Delsarte–Yudin bounds for 160 particles on the sphere S⁷ with the Riesz repulsion 1/r⁸

N = 160 classical particles lie on the unit sphere in ℝ⁸, and r is the chord between two. The energy E sums 1/r⁸ over all 12720 pairs, and E₀ is its minimum.

Bounds are rounded outwards (lower ones down, upper ones up). Gaps come from the printed bounds, and shares of the gap are rounded so that they add up.

With t = x·y = 1 − r²/2, a pair has f(t) = 1/(2 − 2t)⁴. The zonal polynomials of S⁷ are P₁ = t, P₂ = (8t² − 1)/7, P₃ = (10t³ − 3t)/7, P₄ = (40t⁴ − 20t² + 1)/21, P₅ = (56t⁵ − 40t³ + 5t)/21, P₆ = (896t⁶ − 840t⁴ + 180t² − 5)/231, … By the addition theorem, each structure factor S_k = 1 + (1/80) Σ_pairs P_k(t) is a sum of squares. For h = Σ c_k P_k,
E = 12800 c₀ − 80 h(1) + Σ_pairs (f − h) + 80 Σ_(k≥1) c_k S_k,
so E₀ ≥ 12800 c₀ − 80 h(1) if h ≤ f and c₁, c₂, … ≥ 0.

Where should h touch f? The uniform moments are ⟨t^j⟩ = 0, 1/8, 0, 3/80, 0, 1/64, 0, … If S₁ to S_m vanished, a particle's 159 partners would have Σ t^j = 160⟨t^j⟩ − 1 = −1, 19, −1, 5, −1, 3/2, −1, … up to j = m. Rule m, the Gauss or Radau quadrature for these sums, puts w partners at each root t of a polynomial. As f's derivatives are nonnegative, its Hermite interpolant there is an h ≤ f. Each has c_k ≥ 0, and proves E₀ ≥ 80 Σ w f. The last column is the rule's own 1 + Σ w P_(m+1)(t), which no real configuration can make negative. All entries are calculated from the unrounded t and w.
m | polynomial | t (w) | f(t) | lower bound | S_(m+1)
1 | 159t + 1 | −0.006 (159) | 0.06095 | 775 | −22
2 | (t + 1)(79t − 9) | −1 (17.16), 0.114 (141.84) | 0.003906, 0.1014 | 1155 | −23
3 | 151t² + 7t − 18 | −0.369 (75.62), 0.323 (83.38) | 0.01778, 0.2973 | 2090 | −5.1
4 | (t + 1)(90t² − 11t − 9) | −1 (3.15), −0.261 (89.37), 0.383 (66.48) | 0.003906, 0.02472, 0.4318 | 2474 | −4.6
5 | 290t³ + 70t² − 73t − 7 | −0.596 (24.56), −0.091 (86.22), 0.445 (48.22) | 0.009636, 0.04412, 0.6607 | 2871 | −0.094
6 | (t + 1)(44t³ + 10t² − 11t − 1) | −1 (0.08), −0.587 (25.31), −0.087 (85.73), 0.447 (47.87) | 0.003906, 0.009850, 0.04482, 0.6661 | 2878 | 2.8
At m = 7, 4t⁴ + 84t³ + 19t² − 21t − 2 has a root outside (−1, 1). Rule 6 has S₈ = 2.4, S₉ = −0.57, S₁₀ = 0.42, S₁₁ = 1.5, S₁₂ = 1.2.

For an explicit h of degree 5, round the nodes to −0.6, −0.6, −0.1, −0.1, 0.45, 0.45 (doubled where h is tangent). Calculated unrounded and shown to 5 decimals, f's divided differences are
order 0: 0.00954, 0.00954, 0.04269, 0.04269, 0.68301, 0.68301
order 1: 0.02384, 0.0663, 0.15523, 1.16423, 4.96737
order 2: 0.08492, 0.17785, 1.83454, 6.91481
order 3: 0.18586, 1.5778, 9.23685
order 4: 1.32565, 7.29433
order 5: 5.68446
h = 0.00954 + 0.02384(t + 0.6) + 0.08492(t + 0.6)² + 0.18586(t + 0.6)²(t + 0.1) + 1.32565(t + 0.6)²(t + 0.1)² + 5.68446(t + 0.6)²(t + 0.1)²(t − 0.45)
= 0.05667 + 0.13191t + 0.0523t² + 1.92808t³ + 6.72589t⁴ + 5.68446t⁵
= 0.31543 + 1.42089 P₁ + 2.98834 P₂ + 4.19189 P₃ + 3.53109 P₄ + 2.13167 P₅.
Here f − h = (t + 0.6)²(t + 0.1)²(t − 0.45)² f⁽⁶⁾(ξ)/720 ≥ 0, h(1) = 14.57931 and E₀ ≥ 2871.

Rule 6 violates S₉ ≥ 0. Linear programs go further, with h ≤ f proved in interval arithmetic.
degree | k > 6 held at S_k ≈ 0 | nearest shells t (w) with w ≥ 0.01, uncertified | lower bound | next S_k ≤ −0.002 (k ≤ 22) | seconds
9 | 9 | −0.48 (20.72), −0.069 (81.85), 0.45 (46.79) | 2896 | – | 0.09

The best of 205 numerical descents has, numerically, 72 kinds of site, with t from −0.991 to 0.606. Its verified energy gives 2896 ≤ E₀ ≤ 3030. Relative to the upper bound, the gap is 74% at degree 1, 62% at 2, 31% at 3, 18% at 4, 5.2% at 5, 5.0% at 6 and 4.4% at 9.

Of the remaining gap of 134, Σ (f − h) supplies 58.8% (all shares are uncertified, and from unrounded values). Here the trial's pairs are assigned to the relaxed optimum's nearest shell in t:
r | partners, relaxed | partners, trial | share of gap
1.049 | 46.8 | 45.08 | 40.7%
1.462 | 81.9 | 82.16 | 12.1%
1.721 | 20.7 | 21.35 | 1.1%
1.829 | 9.64 | 10.41 | 4.9%
The S_k supply 41.2%. Forbidding P_k at degree 9 adds the last column to the relative gap. A 0 means zero within the solvers' tolerance.
k | c_k | relaxed S_k | trial S_k | share of gap | loss
1 | 1.39 | 0 | 0.0057 | 0.5% | 89%
2 | 2.94 | 0 | 0.0064 | 1.1% | 66%
3 | 4.02 | 0 | 0.019 | 4.6% | 53%
4 | 3.42 | 0 | 0.022 | 4.5% | 24%
5 | 1.93 | 0 | 0.17 | 19.9% | 12%
6 | 0 | 0.15 | 0.36 | 0% | 0
7 | 0 | 2.6 | 2.1 | 0% | 0
8 | 0 | 2.1 | 2.0 | 0% | 0
9 | 0.620 | 0 | 0.29 | 10.6% | 0.58%

No slack term can exceed the gap, so a ground state has every r ≥ 0.53 (by interval bounds on the last f − h; the trial's least is 0.887).